Two proposed lower bounds for three attracting masses, 1, 1 and 5

In the 3D continuum (ħ = 1), three particles with masses 1, 1 and 5 have
H = p₁²/2 + p₂²/2 + p₃²/10 − 2/r₁₂ − 2/r₁₃ − 5/r₂₃.
E is the bottom of the spectrum at zero total momentum, with no exchange symmetry imposed.
Test these claims.
(a) The local energy of exp(−r₁₂/2 − 5r₁₃/6 − 25r₂₃/12) is at least its value for a large triangle, where the 1/r terms vanish and no cosine exceeds 1: E ≥ (−1 − 5/3 − 125/12 − 5/3 − 25/6 − 25/18)/4.
(b) Give the pairs 2/7, 6/7 and 6/7 of their own relative kinetic energy, which divides their ground states by those numbers: E ≥ −1/(2/7) − (5/3)/(6/7) − (125/12)/(6/7).

Final and intermediate bounds are rounded outwards (lower ones down, upper ones up), with their coefficients rounded in the safe direction. Gaps come from the printed bounds.

1. A trial state. Any state's mean energy bounds E from above. Put r₁₂ = x + y, r₁₃ = x + z, r₂₃ = y + z, with volume r₁₂r₁₃r₂₃ dx dy dz. For the weight exp(−αx − βy − γz), let Π = αβγ. In units of 1/Π³, the overlap (the integral of 1) is 2(α + β + γ)(αβ + αγ + βγ) − 4Π, and the integral of 1/r₁₂ is 2α²β² + (α + β + γ)Π. By parts, ψ = e^(−F) has ⟨p²⟩ = ⟨∇²F⟩/2. Take ψ = exp(−r₁₂/2 − r₁₃ − 2r₂₃).
ψ² has (α, β, γ) = (3, 5, 6), Π = 90 and overlap 2·14·63 − 4·90 = 1404. 1/r₁₂ gives 2·15² + 1260 = 1710, 1/r₁₃ gives 2·18² + 1260 = 1908 and 1/r₂₃ gives 2·30² + 1260 = 3060.
Then p₁² gives (1/2)·1710 + 1908 = 2763, p₂² gives (1/2)·1710 + 2·3060 = 6975 and p₃² gives 1908 + 2·3060 = 8028. The kinetic energy is (1/2)·2763 + (1/2)·6975 + 0.1·8028 = 5671.8 and the net attraction is 2·1710 + 2·1908 + 5·3060 = 22536.
Multiplying the exponents by λ gives ⟨H⟩ ≤ 4.0398λ² − 16.051λ. At λ ≈ 1.987, E ≤ −16.051²/(4·4.0398) ≤ −15.94.

2. A bound that holds. Each of these momenta is conjugate to its pair's separation, and is squared using p₁ + p₂ + p₃ = 0:
k₁₂ = 3p₁/4 − p₂/4, k₁₂² = 3p₁²/4 + p₂²/4 − 3p₃²/16
k₁₃ = 0.9p₁ − p₃/10, k₁₃² = 0.9p₁² − 0.09p₂² + p₃²/10
k₂₃ = 3p₂/4 − p₃/4, k₂₃² = −3p₁²/16 + 3p₂²/4 + p₃²/4
The kinetic energy is at least 0.407k₁₂² + 0.335k₁₃² + 0.571k₂₃², term by term:
p₁²: (3/4)·0.407 + 0.9·0.335 − (3/16)·0.571 ≤ 1/2
p₂²: (1/4)·0.407 − 0.09·0.335 + (3/4)·0.571 ≤ 1/2
p₃²: −(3/16)·0.407 + 0.1·0.335 + (1/4)·0.571 ≤ 0.1
As ak² − g/r ≥ −g²/(4a), E ≥ −(4/0.407 + 4/0.335 + 25/0.571)/4 ≥ −16.39.

3. The claims.
(a) comes to −5.08 (rounded down), and is false: the trial state lies at least 10.86 below it. Those exponents are half the cusp values, so −1/r₁₂ − 1/r₁₃ − 5/(2r₂₃) is left over and the local energy has no lower bound.
(b) comes to −17.60 (rounded down), and is sound. At zero total momentum the pairs' kinetic energies add up to the total with the weights (mᵢ + mⱼ)/7, which are 2/7, 6/7 and 6/7.

Result: −16.39 ≤ E ≤ −15.94. Relative to the trial state's total binding, 15.94, the gaps are 2.8% (shared kinetic energy) and 10.4% (claim (b)).